Casimir bounds for Mn₈ as a ring of 4 with a dangling site on each vertex

Sites 1, 2, 3, 4 are Mn²⁺ (s = 5/2); sites 5, 6, 7, 8 are Mn³⁺ (s = 2). H = Σ J Sᵢ·Sⱼ over 8 bonds (model values, cm⁻¹):
J = 6 on 1–5, 2–6, 3–7, 4–8
J = 4 on 3–4
J = 1 on 1–2, 1–4, 2–3
Bound E₀, the lowest of its 810,000 energies, by splitting H into solvable pieces.

Bounds are rounded outwards (lower ones down, upper ones up). Gaps, the slack and its shares come from the printed numbers.

If H is a sum of pieces, E₀ is at least the sum of their lowest eigenvalues. S(A) sums the spins on the sites A, so S(A)² = Σ s(s+1) + 2Σ Sᵢ·Sⱼ. Two such spins of sizes a and b, coupled to c (written a ⊗ b → c), have S(A)·S(B) = [c(c+1) − a(a+1) − b(b+1)]/2. Images are under (1 2)(3 4)(5 6)(7 8).

Minimizing each bond, E₀ ≥ −3×(5/2)×(5/2 + 1) − 4×6×2×(5/2 + 1) − 4×(5/2)×(5/2 + 1) = −229.25. That would need S₁·S(2,4,5) = −2×8.75 − 7 = −24.5, below its minimum −20.

A star is a site with some of its neighbours. A linear program shares the couplings among stars:
  0.5 S₁·S(2,4,5) ≥ −0.5×(5/2)×(7 + 1) = −10; likewise S₂·S(1,3,6)
  0.5 S₃·S(2,4,7) ≥ −0.5×(5/2)×(7 + 1) = −10; likewise S₄·S(1,3,8)
  1.5 S₃·S(4,7) ≥ −1.5×(5/2)×(9/2 + 1) = −20.625; likewise S₄·S(3,8)
  5.5 S₁·S₅ ≥ −5.5×2×(5/2 + 1) = −38.5; likewise S₂·S₆
  4 S₃·S₇ ≥ −4×2×(5/2 + 1) = −28; likewise S₄·S₈
Pairs in several pieces get their full J: 2×0.5 = 1 on 1–2, 1–4; 5.5 + 0.5 = 6 on 1–5; 2×1.5 + 2×0.5 = 4 on 3–4; 4 + 1.5 + 0.5 = 6 on 3–7 (and pairs equivalent by symmetry). So E₀ ≥ −2×10 − 2×10 − 2×20.625 − 2×38.5 − 2×28 = −214.25. Bicliques such as S(1,3)·S(2,4) gain nothing.

Any state's mean energy bounds E₀ from above. A collinear state with 2, 4, 5, 7 down satisfies every bond and gives −4×30 − 25 − 3×6.25 = −163.75. In a coupled state Sᵢ acts as gᵢS(A) (projection theorem), with g = 1 at first. Joining A to B adds the energy K times the product S(A)·S(B), where K = Σ J gᵢgⱼ over the bonds between them:
  Align S(3,8) to 9/2: g = 4/9 for s = 2 and 5/9 for s = 5/2.
  Align S(4,7) to 9/2: g = 4/9 for s = 2 and 5/9 for s = 5/2.
  S₂ with S₆, 5/2 ⊗ 2 → 1/2: product (0.75 − 8.75 − 6)/2 = −7, K = 6, energy −42; g scales by (8.75 − 7)/0.75 = 7/3 and −4/3.
  S₁ with S₅, 5/2 ⊗ 2 → 1/2: product (0.75 − 8.75 − 6)/2 = −7, K = 6, energy −42; g scales by (8.75 − 7)/0.75 = 7/3 and −4/3.
  S(1,5) with S(3,8), 1/2 ⊗ 9/2 → 5: product (30 − 0.75 − 24.75)/2 = 2.25, K = 0, energy 0; g scales by (0.75 + 2.25)/30 = 1/10 and 9/10.
  S(2,6) with S(4,7), 1/2 ⊗ 9/2 → 5: product (30 − 0.75 − 24.75)/2 = 2.25, K = 0, energy 0; g scales by (0.75 + 2.25)/30 = 1/10 and 9/10.
  S(1,3,5,8) with S(2,4,6,7), 5 ⊗ 5 → 0: product (0 − 30 − 30)/2 = −30, K = 1×(7/30)×(7/30) + 2×1×(7/30)×(1/2) + 4×(1/2)×(1/2) + 2×6×(2/5)×(1/2) = 3319/900, energy −3319/30.
So E₀ ≤ −2×42 − 3319/30 = −5839/30, with S = 0.

method | certified E₀ | relative gap to −201.48
8 bonds | ≥ −229.25 | 14%
+ 16 stars | ≥ −214.25 | 6.3%
+ 1 biclique | ≥ −214.25 | 6.3%
+ mixtures of S(A)², S(B)², S(A)·S(B) (0.1 s) | ≥ −214.25 | 6.3%
SDP, ⟨O†O⟩ ≥ 0 for O linear in the spins (16 moments, <0.1 s) | ≥ −235.15 | 17%
SDP, O quadratic (230 moments, 0.1 s) | ≥ −202.07 | 0.29%
collinear | ≤ −163.75 | 19%
coupled | ≤ −194.63 | 3.4%
matrix-product state (80 multiplets kept, S = 0, 0.8 s) | ≤ −201.48 | 0

Uncertified ⟨Sᵢ·Sⱼ⟩, averaged over images, in the matrix-product state (coupled state in brackets): −5.06 (−1.63) on 1–2, −4.67 (−3.50) on 1–4, −6.84 (−7.00) on 1–5, −6.61 (−7.50) on 3–4, −6.55 (−6.00) on 3–7. The last split's slack, −201.48 + 214.25 = 12.77, divides among its pieces by how far their means in that state (from unrounded correlations) exceed their minima:
piece | mean | minimum | share with images
4 S₃·S₇ | −26.2 | −28 | 28%
0.5 S₁·S(2,4,5) | −8.28 | −10 | 27%
0.5 S₃·S(2,4,7) | −8.9 | −10 | 17%
1.5 S₃·S(4,7) | −19.73 | −20.625 | 14%
5.5 S₁·S₅ | −37.63 | −38.5 | 14%